Order of two Bloch levels at X in an orthorhombic lattice with space group Pcc2

A particle in the infinite continuum has H = −∇² + V, with

V = 0.3 C₁ + 0.4 C₂ − 0.5 C₃ − 0.1 C₄
C₁ = cos y
C₂ = cos x cos y
C₃ = sin x sin y cos z
C₄ = sin 2z

The coordinates are the phases bᵢ·r of the cell's reciprocal basis, so ∇² = ∂x² + 0.75∂y² + 1.25∂z², with energies in units of ħ²b₁²/2m. Reciprocal vectors G = (h, j, l) have integer entries, and |G|² = h² + 0.75j² + 1.25l².

At Bloch vector k = (1/2, 0, 0), sector A is even under (x, y, z) → (−x, y, z + π) and (−x, −y, z). Sector B is even under (x, −y, z + π), and odd under (−x, −y, z). Bound their lowest levels, E_A and E_B, and Δ = E_B − E_A.

Bounds are rounded outwards (lower ones down, upper ones up), and each term in a sum's upper bound is rounded up. Percentages and bounds on Δ come from the printed numbers.

Term by term V ≥ −(0.3×1 + 0.4×1 + 0.5×1 + 0.1×1) = −1.3, and subdividing the cell proves V ≥ v = −0.801.

Sector A has symmetrized waves of kinetic energy 0.25, 1, 2.25, …, of which six are needed.

function | kinetic energy t | mean square
f₁ = cos(x/2) | 0.25 | 1/2
f₂ = cos(x/2) cos y | 1 | 1/4
f₃ = sin(x/2) sin y cos z | 2.25 | 1/8
f₄ = cos(3x/2) cos y | 3 | 1/4
f₅ = sin(3x/2) sin y cos z | 4.25 | 1/8
f₆ = cos(x/2) sin 2z | 5.25 | 1/4

C₁f₁ = f₂
C₂f₁ = (1/2) f₂ + (1/2) f₄
C₃f₁ = (1/2) f₃ + (1/2) f₅
C₄f₁ = f₆
Vf₁ = 0.5 f₂ − 0.25 f₃ + 0.2 f₄ − 0.25 f₅ − 0.1 f₆

So f₁ has energy θ = 0.25, and squared couplings (after normalization) w₂ = 0.5²/2 = 0.125, w₃ = 0.25²/4 = 0.015625, w₄ = 0.2²/2 = 0.02, w₅ = 0.25²/4 = 0.015625 and w₆ = 0.1²/2 = 0.005. W = V − v is nonnegative with mean 0.801 in f₁, so Cauchy–Schwarz gives W ≥ |Wf₁⟩⟨Wf₁|/⟨f₁, Wf₁⟩ (Aronszajn). This rank-one term lifts the lowest level of −∇² + v from −0.551 to at least E, for any E between that and the next level, 0.199, at which Σ w/(t + v − E) ≤ 0.801²/(E + 0.551) − 0.801. At E = −0.07 the left side is 0.125/0.269 + 0.015625/1.519 + 0.02/2.269 + 0.015625/3.519 + 0.005/4.519 ≤ 0.465 + 0.011 + 0.009 + 0.005 + 0.002 = 0.492 and the right is at least 0.532, so E_A ≥ −0.07. V averages 0 in f₂, so f₁ + u f₂ has energy (0.25 + 0.5 u + 0.5 u²)/(1 + 0.5 u²), and u = −0.56 gives E_A ≤ 0.11.

Sector B starts at t = 0.25, 1, 2.25, …, of which six are needed.

function | t | mean square
g₁ = sin(x/2) | 0.25 | 1/2
g₂ = sin(x/2) cos y | 1 | 1/4
g₃ = cos(x/2) sin y cos z | 2.25 | 1/8
g₄ = sin(3x/2) cos y | 3 | 1/4
g₅ = cos(3x/2) sin y cos z | 4.25 | 1/8
g₆ = sin(x/2) sin 2z | 5.25 | 1/4

C₁g₁ = g₂
C₂g₁ = −(1/2) g₂ + (1/2) g₄
C₃g₁ = (1/2) g₃ − (1/2) g₅
C₄g₁ = g₆
Vg₁ = 0.1 g₂ − 0.25 g₃ + 0.2 g₄ + 0.25 g₅ − 0.1 g₆

Here θ = 0.25, and w₂ = 0.1²/2 = 0.005, w₃ = 0.25²/4 = 0.015625, w₄ = 0.2²/2 = 0.02, w₅ = 0.25²/4 = 0.015625 and w₆ = 0.1²/2 = 0.005. Now W has mean 0.801, and E = 0.14 lies between −0.551 and 0.199. The sum is 0.005/0.059 + 0.015625/1.309 + 0.02/2.059 + 0.015625/3.309 + 0.005/4.309 ≤ 0.085 + 0.012 + 0.010 + 0.005 + 0.002 = 0.114, against 0.801²/0.691 − 0.801 ≥ 0.127, so E_B ≥ 0.14. V averages 0 in g₃, so g₁ + u g₃ has energy (0.25 − 0.125 u + 0.5625 u²)/(1 + 0.25 u²), and u = 0.12 gives E_B ≤ 0.25.

So far 0.03 ≤ Δ ≤ 0.32, which already puts A lower. Now let P project on a sector's n functions of least kinetic energy, listed above or not. Ritz's upper bound ignores the rest. Schur's lower bound keeps the couplings to them, but lowers V to −0.801 among them. Aronszajn's lowers W = V + 0.801 ≥ 0 to WP(PWP)⁻¹PW, and also bounds the second level, which Temple's inequality needs.

sector | n | Ritz (upper) | Schur | Aronszajn | Temple | (upper − best lower)/splitting | time
A | 1 | 0.25 | −0.15 | −0.07 | −0.24 | 237% | 5 ms
A | 5 | 0.103 | 0.084 | 0.085 | 0.052 | 13% | 4 ms
A | 11 | 0.0900 | 0.0878 | 0.0879 | 0.0804 | 1.6% | 6 ms
A | 25 | 0.088158 | 0.088129 | 0.088129 | 0.087910 | 0.021% | 7 ms
A | 64 | 0.08813153 | 0.08813140 | 0.08813141 | 0.08812962 | 8.9×10⁻⁵% | 14 ms
B | 1 | 0.25 | 0.13 | 0.14 | −1.69 | 82% | 4 ms
B | 5 | 0.236 | 0.218 | 0.219 | 0.179 | 13% | 3 ms
B | 11 | 0.2241 | 0.2228 | 0.2228 | 0.2168 | 0.96% | 4 ms
B | 25 | 0.223045 | 0.223019 | 0.223019 | 0.222757 | 0.019% | 5 ms
B | 64 | 0.22302149 | 0.22302143 | 0.22302143 | 0.22302030 | 4.4×10⁻⁵% | 12 ms

Hence 0.13488990 ≤ Δ ≤ 0.13489008, and A is lower. Among all the levels at this k (uncertified), E_A is band 1 and E_B is band 2.

First-order perturbation theory gives Δ = 0, missing the splitting. Second order gives 0.25 − 0.125/0.75 − 0.015625/2 − 0.02/2.75 − 0.015625/4 − 0.005/5 ≈ 0.06334 for A, which is provably too low, by about 18% of |Δ|. For B it gives 0.25 − 0.005/0.75 − 0.015625/2 − 0.02/2.75 − 0.015625/4 − 0.005/5 ≈ 0.22334, which is provably too high, by about 0.24% of |Δ|.

Against E_A ≈ 0.088131, at n = 11 the Ritz value, 0.089921, is 0.001790 too high and the Schur bound, 0.087881, is 0.000250 too low. The omitted part of the state has mean kinetic energy 5.5 and mean potential −0.18 (uncertified), where the bound assumes −0.801. Giving every omitted function the least of their kinetic energies, 5.25, makes the Schur bound 0.087736, which multiplies its error by 1.6. Using the floor −1.3 instead makes the Schur bound 0.087632, which multiplies its error by 2.0.